Four-photon Rabi model with a Kerr term: can a converged truncation be trusted?

A doublet (σz = ±1, σ₊ = σ₋† = |↑⟩⟨↓|) couples to an untruncated oscillator a. In units of a's quantum,
H = a†a + 0.5σz + 0.05a†²a² + 0.02(a⁴ + a†⁴)(σ₊ + σ₋).
Among the states that H connects to |1,↓⟩ (one quantum), the lowest level seems to settle when a few are kept. Is that plateau the sector's ground energy?

Bounds are rounded outwards (lower ones down, upper ones up). Gaps and percentages come from the printed numbers, and the percentage for the plateau is rounded up.

a⁴σ₊ annihilates |1,↓⟩, and a†⁴σ₊ and a†⁴σ₋ alternately generate |1,↓⟩, |5,↑⟩, |9,↓⟩, |13,↑⟩, |17,↓⟩, …. In this chain d(n) = ⟨n|H|n⟩ and β(n) = ⟨n−1|H|n⟩², counting sites from 0.
|8j+1,↓⟩: d(2j) = (8j+1) − 0.5 + 0.05(8j+1)(8j) = 3.2j² + 8.4j + 0.5, β(2j) = 0.0004(8j+1)(8j)(8j−1)(8j−2).
|8j+5,↑⟩: d(2j+1) = (8j+5) + 0.5 + 0.05(8j+5)(8j+4) = 3.2j² + 11.6j + 6.5, β(2j+1) = 0.0004(8j+5)(8j+4)(8j+3)(8j+2).
Thus d = 0.5, 6.5, 12.1, 21.3, 30.1, 42.5, 54.5, 70.1, … and β = 0, 0.048, 1.2096, 6.864, 22.848, 57.456, 121.44, 228.0096, ….

Cut after sites 1, 2, 3, 4, 6 and 8, the chain gives the upper bounds 0.49201064, 0.49186982, 0.49186563, 0.49186546, 0.49186545 and 0.49186545.

Further along, a flat wave of alternating sign has about this energy:
n | (d(n) + d(n+1))/2 | β(n+1) | β(n+2) | mean d minus both √β
2 | 16.7 | 6.864 | 22.848 | 9.30
4 | 36.3 | 57.456 | 121.44 | 17.7
10 | 133.5 | 1430.352 | 2034.0096 | 50.6
20 | 423.5 | 19437.936 | 23439.6096 | 131
40 | 1483.5 | 285818.544 | 314833.2096 | 388
100 | 8503.5 | 10602968.688 | 11029705.2096 | 1926
200 | 33003.5 | 166725425.328 | 170070289.2096 | 7050
400 | 130003.5 | 2644450402.608 | 2670936097.2096 | 26898

For any weight q > 0, a link can lower the energy by at most qψ(n)² + (β/q)ψ(n−1)², by a completed square. So H ≥ diag R, with R(n) = d(n) − q(n) − β(n+1)/q(n+1) and q(0) = 0. The weights q(2j) = 0.04(8j+1)(8j) and q(2j+1) = 0.04(8j+5)(8j+4) give
R(2j) = 3.2j² + 8.4j + 0.5 − 0.04(8j+1)(8j) − 0.01(8j+3)(8j+2) = 7.68j + 0.44,
R(2j+1) = 3.2j² + 11.6j + 6.5 − 0.04(8j+5)(8j+4) − 0.01(8j+7)(8j+6) = 7.68j + 5.28.
So the lowest energy is E ≥ R(0) = 0.44.

Now keep up to 5 sites exact. Beyond site 4, R(n) ≥ R(5) = 20.64 ≥ x = 0.49185, so there the pivots of H − x, eliminated inwards by p(n) = d(n) − x − β(n+1)/p(n+1), are at least q(n). From q(5) = 16.8, rounding down:
p(4): 29.60815 − 57.456/16.8 → 26.18815
p(3): 20.80815 − 22.848/26.18815 → 19.93569
p(2): 11.60815 − 6.864/19.93569 → 11.26384
p(1): 6.00815 − 1.2096/11.26384 → 5.90076
p(0): 0.00815 − 0.048/5.90076 → 0.00001
All are positive, so E ≥ 0.49185. Each row below is a separate certificate, whose pivots keep more digits than the worked ones. With S = d(0) − E ≈ 0.00813:
last site kept | lower (pivots) | upper (chain cut there) | gap/S | time
1 | 0.49141 | 0.49202 | 0.075 | 3 ms
2 | 0.491854 | 0.491870 | 0.0020 | 6 ms
3 | 0.49186513 | 0.49186563 | 6.2e-5 | 3 ms
4 | 0.491865436 | 0.491865459 | 2.8e-6 | 3 ms

So the plateau is the lowest level, to within 0.0002% of S. The last trial state peaks on site 0, |1,↓⟩, with ⟨a†a⟩ ≈ 1.01 and ⟨σz⟩ ≈ −0.997 (uncertified). The first bound is short by 638% of S.